12 repelling beads joined by 11 springs into a tree

Classical beads a to l move in a plane. Each of the springs ab, bc, bk, bl, cd, cj, de, di, ef, eg, eh has the energy r²/2, and each of the 66 pairs of beads adds 1/r², r being their distance. Springs can cross. Enclose the lowest energy E₀.

Bounds are rounded outwards (lower ones down, upper ones up), the best c down, and energies in other dimensions up. Unless stated otherwise, gaps come from the printed bounds.

For any w > 0, 1/r² ≥ m(w) − wr²/2 with m = √(2w), and equality at w = 2/r⁴. Giving each pair a weight w leaves Σ m(w) plus a quadratic form in the positions, with the matrix Ω = L − L(w), where L is the springs' graph Laplacian and L(w) that of the weights. So Ω ⪰ 0 proves E₀ ≥ Σ m(w).

Equal weights. The degrees are 1, 4, 3, 3, 4, 1, 1, 1, 1, 1, 1, 1, and det(λ − L) = λ(λ − 1)⁴(λ³ − 8λ² + 16λ − 6)(λ⁴ − 10λ³ + 28λ² − 18λ + 2). Its lowest nonzero root, 0.1402, must cover the eigenvalue 12w of L(w), so w = 0.01168 (rounded down) and E₀ ≥ 10.08.

Paths. There are 11, 18, 16, 12, 9 pairs at graph distances D = 1, 2, 3, 4, 5. Try w = c/D⁴. By Cauchy–Schwarz a pair's r² is at most D times the sum of r² along a shortest path, so it loads each spring there by c/D³, shared equally among such paths. The loads, divided by c, are
bc de: 1 + 5/8 + 8/27 + 9/64 + 9/125 = 2.1339
cd: 1 + 4/8 + 10/27 + 12/64 + 9/125 = 2.1299
ab bk bl ef eg eh: 1 + 3/8 + 2/27 + 2/64 + 3/125 = 1.5043
cj di: 1 + 2/8 + 5/27 + 3/64 = 1.4821
Loads up to 1 keep Ω ⪰ 0, so c ≈ 0.4686. The unrounded c gives m ≈ 0.9681, 0.2420, 0.1076, 0.0605, 0.0387 and E₀ ≥ 17.80. Testing Ω directly allows c = 0.5639, for 19.52.

Free weights. E is convex in the Gram matrix of the beads, so its minimum in 11 dimensions is easy to find, and its unrounded distances give the best w, here rounded down.
pairs | D | r | w | m | r in 2D
ab bk bl ef eg eh | 1 | 1.358 | 0.587 | 1.0835 | 1.35–1.40
bc de | 1 | 1.583 | 0.318 | 0.7975 | 1.64
cd | 1 | 1.568 | 0.33 | 0.8124 | 1.61
cj di | 1 | 1.327 | 0.645 | 1.1358 | 1.31
ac ck cl df dg dh | 2 | 2.519 | 0.0496 | 0.3150 | 2.30–3.04
ak al fg fh gh kl | 2 | 2.084 | 0.106 | 0.4604 | 1.74–2.65
bd ce | 2 | 2.993 | 0.0249 | 0.2232 | 3.12
bj ei | 2 | 2.354 | 0.0651 | 0.3608 | 2.38
ci dj | 2 | 2.357 | 0.0647 | 0.3597 | 2.31
ad cf cg ch dk dl | 3 | 3.797 | 0.00962 | 0.1387 | 3.28–4.48
aj fi gi hi jk jl | 3 | 3.138 | 0.0206 | 0.2030 | 2.33–3.66
be | 3 | 4.377 | 0.00545 | 0.1044 | 4.71
bi ej | 3 | 3.557 | 0.0124 | 0.1575 | 3.35
ij | 3 | 3.087 | 0.022 | 0.2098 | 3.39
ae bf bg bh ek el | 4 | 5.109 | 0.00293 | 0.0766 | 4.90–6.09
ai fj gj hj ik il | 4 | 4.284 | 0.00593 | 0.1089 | 2.95–4.51
af ag ah fk fl gk gl hk hl | 5 | 5.801 | 0.00176 | 0.0593 | 5.25–7.48
Ω has the diagonal 0.107, 1.804, 1.44, 1.44, 1.804, 0.107, 0.107, 0.107, 0.111, 0.111, 0.107, 0.107, and exact elimination finds only the positive pivots 0.107, 0.211, 0.275, 0.399, 0.984, 0.0008, 0.0007, 0.0005, 0.0005, 0.0004, 0.0005. So E₀ ≥ 22.04. Weights of 14 digits (0.02 s) give 22.05, and with the best of 150 descents in 2D,
22.05 ≤ E₀ ≤ 22.60.

Relative to the upper bound, the gap is 55% with equal weights, 21% with paths, 14% with the best c and 2.4% with free weights. The relaxed optimum spans 7 dimensions (numerically), with Σx² = 58.1, 4.23, 3.62, 2.17, 2.17, 2.17, 2.17 along its principal axes. The trial has Σx² = 68.6, 12.1. Of the gap, from unrounded values, 0.5% is the quadratic form Ω, and the tangents lose 99.5%, led by the rows of ak (43.0%), aj (18.5%) and ai (12.2%). The best energies found in 1D (30.89) and in 3D (22.11) obey the same bound.